Gap of a valence-bond solid of spin 2

An infinite chain of sites A of spin 2 has H = Σhᵢ, with h = 2P(3) + P(4) on each bond, where P(J) projects two neighbours on total spin J. Bound the bulk gap Δ.

All bounds are rounded outwards (lower ones down, upper ones up). The percentage width comes from the printed bounds, as do the percentages after “at least”, which are rounded down.

The ground state Ω has n = 2 spin-½ singlets on AA, which caps J at 2, and is unique by the AKLT argument. With x = Sᵢ·Sᵢ₊₁:
AA: J = 0, 1, 2, 3, 4 has x = −6, −5, −3, 0, 4, so h = −(x + 6)(x + 5)(x + 3)(13x − 56)/2520

Upper bounds. The single mode ΣuᵢSᵢᶻΩ is orthogonal to Ω. Sᵢᶻ raises a bond's total spin J by at most 1, so the bond costs K|uᵢ − uᵢ₊₁|², with K the product of the top J's probability, the mean squared matrix element and the first penalty. Correlations are ⟨SᵢᶻSⱼᶻ⟩ = (Sᵢ+1)(Sⱼ+1)/3 times −n/(n+2) for each bond between.
bond | J: probability | squared element | K | −n/(n+2)
AA | 0: 1/5, 1: 9/20, 2: 7/20 | 2 → 3: 4/5 | 14/25 | −1/2
For uᵢ = (−1)ⁱ a cell has energy 56/25 and squared norm 8, so Δ ≤ 7/25. Optimizing a plane wave that alters Ω's matrix-product tensors on 1, 2, 3, 4 sites (6, 28, 122, 552 parameters, 4 s) gives Δ ≤ 7/25, 0.217, 0.206, 0.204 at a phase per cell of π. On 3 sites, waves with Sᶻ = 0, 1, 2 give 0.206, 0.206, 0.495.

On three sites the penalized spins of the two bonds overlap by 6j symbols. The lowest sectors of h₁ + h₂ with several states in which both bonds can be penalized:
sites | total spin | bond spins | overlaps | least nonzero level
AAA | 1 | 3 × 3 | [[1/5]] | 8/5
AAA | 2 | 3,4 × 3,4 | [[1/2,3√7/70], [3√7/70,1/70]] | (350E² − 695E + 336)(350E² − 1405E + 1056) = 0, E = 0.8323
AAA | 3 | 3,4 × 3,4 | [[7/10,√21/14], [√21/14,1/14]] | (70E² − 107E + 24)(70E² − 313E + 240) = 0, E = 0.2731
AAA | 4 | 3,4 × 3,4 | [[1/2,√77/14], [√77/14,3/14]] | (14E − 25)(14E² − 59E + 40) = 0, E = (59 − √1241)/28
AAA | 5 | 3,4 × 3,4 | [[−1/2,√3/2], [√3/2,1/2]] | 5/2
Over all sectors, listed or not, the nonzero levels are at least 0.273 on AAA. As H² ≥ Σ(hᵢ + hᵢ₊₁)² − Σhᵢ², and h² is at most its largest weight times h, H² ≥ γH holds with γ = 0.273 + 0.273 − 2, which is not positive.

Lower bounds. Let εₘ be the least nonzero level of m consecutive terms with open ends. Terms more than 1 apart commute, so their products are ≥ 0, and ‖h‖ ≤ 2. Squaring the block and adding its translates, as Knabe did, then gives Δ ≥ (mεₘ − 2)/(m − 1), which no length below makes positive. More flexibly, a semidefinite program makes Σᵢⱼhᵢhⱼ/(m − |i − j|) − γΣhᵢ/m + Y⊗1 − 1⊗Y ≥ 0 on the block, where Y acts on the excited states of m − 1 terms, within each total spin. Over all translates Y cancels and only distant products are missing, so H² ≥ γH and Δ ≥ γ.
m | largest matrix | εₘ ≥ | its total spin | unknowns in Y | γ | seconds
2 | 5 | 0.2730 | 3 | 2 | fails (≈ −1.2) | 0.03
3 | 17 | 0.2590 | 2 | 33 | fails (≈ −0.041) | 0.08
4 | 70 | 0.2453 | 3 | 552 | 0.173 | 0.7
5 | 295 | 0.2466 | 2 | – | not run | 0.3

What mattered at m = 4. Each version of that inequality is limited by a worst block state (uncertified), whose products at distance 0, 1, … add up to about the best γ, in units of its energy. With Y = 0 it has 16, 34, 34, 16% of its energy on successive terms, whereas Y forces equal shares.
version | % of its energy in the leading parts of h | products by distance | γ
Y = 0 | P(3): 87, P(4): 13 | 1.874, −2.323, 0.269, 0.009 | none
no products beyond distance 1 | P(3): 84, P(4): 16 | 1.835, −2.233 | none
full | P(3): 88, P(4): 12 | 1.884, −2.003, 0.277, 0.015 | 0.173

So 0.173 ≤ Δ ≤ 0.204, a width of 15% of the upper bound. The bound from the best explicit u above is too high by at least 37%. The level ε₅ exceeds Δ by at least 20%.